Free energy of a spin-1/2 Heisenberg cluster of seven sites

Quantum spins a, b, c, d, e, f, g of size 1/2 have H = ΣJ S·S′ = −(a·b + d·g + f·g) + a·c + a·e + a·f + b·c + b·d + b·g. With ħ and Boltzmann's constant 1, bound F = −T ln Z at T = 1.

Bounds are rounded outwards (lower ones down, upper ones up), and the gaps between them come from the printed numbers.

There are 2⁷ = 128 states. With X = S(S + 1) = 3/4, the means mₙ of Hⁿ over them are m₁ = 0, m₂ = ΣJ²XX′/3 = (3×(3/4)² + 6×(3/4)²)/3 = 27/16 and, with two triangles, abc and bdg, m₃ = (2/3)ΣΠ(JX) − ΣJ³XX′/6 = (2/3)(−2×27/64) − (27/16)/6 = −27/32. Exact integer traces give the next ones as 1821/256, −2415/256, 182103/4096, −757281/8192.

Adding angular momenta, −a·b ≥ −1/4, a·(c + e + f) ≥ −5/4, b·(c + d + g) ≥ −5/4 and −g·(d + f) ≥ −1/2, so H ≥ −13/4. Likewise −a·b ≤ 3/4, a·(c + e + f) ≤ 3/4, b·(c + d + g) ≤ 3/4 and −g·(d + f) ≤ 1, so H ≤ 13/4.

Z/128 is the mean over the spectrum of φ(x) = exp(−x), whose derivatives alternate in sign. A Gauss, Radau or Lobatto rule replaces the spectrum by a few weighted nodes with the same first K moments. It fixes none, one or both of those two ends as nodes, and the others are the roots of an orthogonal polynomial. By Hermite's remainder it overestimates Z if it has a node at −13/4, and otherwise underestimates it.
K = 2: Radau gives (27/196) φ(−13/4) + (169/196) φ(27/52) ≈ 3.553 + 0.513, so F ≥ −6.255.
   Radau gives (169/196) φ(−27/52) + (27/196) φ(13/4) ≈ 1.449 + 0.005, so F ≤ −5.226.
K = 3: Lobatto gives (567/6175) φ(−13/4) + 0.8410 φ(27/284) + 0.06722 φ(13/4) ≈ 2.368 + 0.765 + 0.003, so F ≥ −5.995.
   Gauss, from the roots of 16x² + 8x − 27, gives 0.4055 φ((−1 − 2√7)/4) + 0.5945 φ((−1 + 2√7)/4) ≈ 1.955 + 0.203, so F ≤ −5.621.
K = 4: Radau, from the roots of 4176x² − 2176x − 4833, gives 0.047769 φ(−13/4) + 0.51805 φ(−0.8464) + 0.43418 φ(1.367) ≈ 1.232 + 1.208 + 0.111, so F ≥ −5.789.
   Radau, from the roots of 756x² + 911x − 999, gives 0.29526 φ(−1.9004) + 0.6769 φ(0.6954) + 0.02782 φ(13/4) ≈ 1.9749 + 0.3377 + 0.0011, so F ≤ −5.690.
K = 5: Lobatto, from the roots of 32204x² + 1505x − 39009, gives 0.03867 φ(−13/4) + 0.4259 φ(−1.124) + 0.5228 φ(1.077) + 0.01267 φ(13/4) ≈ 0.997 + 1.311 + 0.178 + 0.0005, so F ≥ −5.763.
   Gauss, from the roots of 5904x³ + 6840x² − 21467x − 6561, gives 0.1410 φ(−2.455) + 0.5423 φ(−0.2860) + 0.3167 φ(1.583) ≈ 1.642 + 0.722 + 0.065, so F ≤ −5.739.
K = 6: Radau, from the roots of x³ − 0.26674x² − 2.8933x + 0.53824, gives 0.02778 φ(−13/4) + 0.24302 φ(−1.6651) + 0.4987 φ(0.1851) + 0.2305 φ(1.747) ≈ 0.716 + 1.285 + 0.414 + 0.040, so F ≥ −5.751.
   Radau, from the roots of x³ + 1.8572x² − 2.7941x − 2.0345, gives 0.1068 φ(−2.626) + 0.4853 φ(−0.5760) + 0.4019 φ(1.345) + 0.005972 φ(13/4) ≈ 1.476 + 0.863 + 0.105 + 0.0002, so F ≤ −5.745.

Twenty traces took <0.01 s. Gaps are relative to −T ln 128 − F, which is 0.897 at the last row's midpoint.
K | F ≥ | F ≤ | gap
6 | −5.7505 | −5.7456 | 0.55%
7 | −5.74926 | −5.74845 | 0.090%
8 | −5.74875 | −5.74862 | 0.014%
9 | −5.748709 | −5.748691 | 0.0020%
10 | −5.7486960 | −5.7486942 | 0.00020%
11 | −5.74869539 | −5.74869517 | 2.5×10⁻⁵%
For the lower bound at K = 6, the bond-by-bond floor −21/4 gives −5.7586, and the floor −3.09 from a certified diagonalization gives −5.7497.

The susceptibility has χT = tr M²e^(−H/T)/Z, with M = ΣSᶻ. The same rules bound that trace, on the spectrum weighted by M², and it is divided by the opposite bound on Z. The mean of M² over all states is ΣX/3 = 7/4, that of M²H is (2/9)ΣJXX′ = 3/8, and higher powers of H give 145/64, −15/64, 8323/1024, −16527/2048. With K = 12:
T | F ≥ | F ≤ | χT ≥ | χT ≤
4 | −19.627 | −19.626 | 1.637 | 1.638
2 | −10.152 | −10.151 | 1.499 | 1.500
1 | −5.749 | −5.748 | 1.245 | 1.246
1/2 | −4.018 | −4.017 | 1.068 | 1.069
1/4 | −3.463 | −3.460 | 1.14 | 1.17